Effective mass along ∇y from the ground state's density, in a monoclinic lattice with space group P2₁/c

In the infinite continuum, H = −∇² + (∇²√ρ)/√ρ has ground state √ρ, where

ρ = 1 + 0.1 C₁ + 0.5 C₂ + 0.5 C₃
C₁ = cos x
C₂ = sin x sin y
C₃ = cos y cos z

The coordinates are the phases of the reciprocal basis vectors, in which ∇² = ∂x² + 0.5∂x∂z + 1.25∂y² + 1.5∂z². For small k along ∇y the lowest band is φ|k|². Bound φ = m/m*, which is also a mean-field condensate's superfluid fraction at this density.

Bounds are rounded outwards (lower ones down, upper ones up). Percentages come from the printed numbers.

For periodic u, the state √ρ exp(iκ(y + u)) has energy κ²J, where J = ⟨ρ|∇(y + u)|²⟩ is a mean over the cell. The best u is exact to order κ², so φ = min J/1.25. Subdividing the cell proves 0.27 ≤ ρ ≤ 1.73, so φ ≥ 0.27. By Cauchy–Schwarz, any conserved current also gives a lower bound. A uniform one gives φ ≥ 1/⟨1/ρ⟩ ≥ 0.84, and straight streamlines (Leggett) the mean of each line's harmonic mean, φ ≥ 0.86. At fixed y, ρ averages to 1, so no u(y) improves on φ ≤ 1.

Any u has a residual r = ∇·ρ∇(y + u), and correcting it would lower J by exactly ⟨r (−∇·ρ∇)⁻¹ r⟩. Replacing ρ there by its extremes puts the minimum between J − R/0.27 and J − R/1.73, where R = ⟨r (−∇²)⁻¹ r⟩. These twelve waves are needed, with −∇²f = tf:

wave | t | mean square
f₁ = sin x cos y | 2.25 | 1/4
f₂ = sin y cos z | 2.75 | 1/4
f₃ = sin(x − z) | 2 | 1/2
f₄ = sin(x + z) | 3 | 1/2
f₅ = cos(x − z) sin y | 3.25 | 1/4
f₆ = cos(x + z) sin y | 4.25 | 1/4
f₇ = sin 2y | 5 | 1/2
f₈ = sin 2x cos y | 5.25 | 1/4
f₉ = sin(x − z) cos 2y | 7 | 1/4
f₁₀ = sin(x + z) cos 2y | 8 | 1/4
f₁₁ = cos 2x sin 2y | 9 | 1/4
f₁₂ = sin 2y cos 2z | 11 | 1/4

∇y·∇C₁ = 0, ∇y·∇C₂ = 1.25 f₁ and ∇y·∇C₃ = −1.25 f₂. So u = 0 has r = 0.625 f₁ − 0.625 f₂ and R = 0.625²×(1/4)/2.25 + 0.625²×(1/4)/2.75 ≈ 0.07891, giving 0.766 ≤ φ ≤ 0.964, which gains nothing from below. Next vary u in f₁ and f₂.

−∇·(C₁∇f₁) = (13/8) f₈
−∇·(C₂∇f₁) = (5/8) f₇ − (9/8) f₁₁
−∇·(C₃∇f₁) = (3/16) f₃ + (5/16) f₄ + (13/16) f₉ + (15/16) f₁₀
−∇·(C₁∇f₂) = (5/4) f₅ + (3/2) f₆
−∇·(C₂∇f₂) = (5/16) f₃ + (7/16) f₄ − (15/16) f₉ − (17/16) f₁₀
−∇·(C₃∇f₂) = (5/8) f₇ + (11/8) f₁₂

With coefficients c₁ and c₂, J = 1.25 − 0.3125 c₁ + 0.3125 c₂ + 0.5625 c₁² + 0.6875 c₂². Near its minimum, u = 0.28 f₁ − 0.23 f₂ has J ≈ 1.1711 and
r = −0.005 f₁ + 0.0075 f₂ + 0.0096875 f₃ + 0.0065625 f₄ + 0.02875 f₅ + 0.0345 f₆ − 0.015625 f₇ − 0.0455 f₈ − 0.2215625 f₉ − 0.2534375 f₁₀ + 0.1575 f₁₁ + 0.158125 f₁₂.
Then R ≈ 0.00531 (its largest parts being 38% from f₁₀, 33% from f₉ and 13% from f₁₁), so 0.921 ≤ φ ≤ 0.935. The best u has the symmetry of ∇y·∇ρ, and all such waves up to a cutoff give:

symmetrized waves in u | J/1.25 ≤ | φ ≥ | φ ≤ | width/(1 − φ) | time
4 with t ≤ 2.75 | 0.937 | 0.921 | 0.935 | 21% | 0.9 ms
9 with t ≤ 5 | 0.937 | 0.921 | 0.935 | 21% | 0.8 ms
21 with t ≤ 9 | 0.9329 | 0.9297 | 0.9324 | 4.0% | 0.9 ms
47 with t ≤ 15.25 | 0.93224 | 0.93117 | 0.93208 | 1.3% | 1 ms
105 with t ≤ 26 | 0.931906 | 0.931817 | 0.931892 | 0.11% | 3 ms
232 with t ≤ 44.25 | 0.9318773 | 0.9318687 | 0.9318760 | 0.011% | 10 ms
513 with t ≤ 75.25 | 0.93187432 | 0.93187408 | 0.93187428 | 0.00029% | 22 ms

So 1.07310612 ≤ m*/m ≤ 1.07310636. Second order in ρ − 1 gives 1 − 0.07891/1.25, which is provably too high, by about 7.3% of 1 − φ. Along ∇x, φ lies in [0.9635, 0.9636], so that direction is lighter. Along ∇z, φ lies in [0.9619, 0.9620], so that direction is lighter.

Changing the modulation gives:

ρ | second order | certified φ
1 + 0.05 C₁ + 0.25 C₂ + 0.25 C₃ | 0.9842 | [0.9839, 0.9840]
1 + 0.5 C₂ + 0.5 C₃ | 0.9369 | [0.9321, 0.9322]
1 + 0.1 C₁ + 0.5 C₃ | 0.9716 | [0.9705, 0.9706]
1 + 0.1 C₁ + 0.5 C₂ | 0.9653 | [0.9639, 0.9640]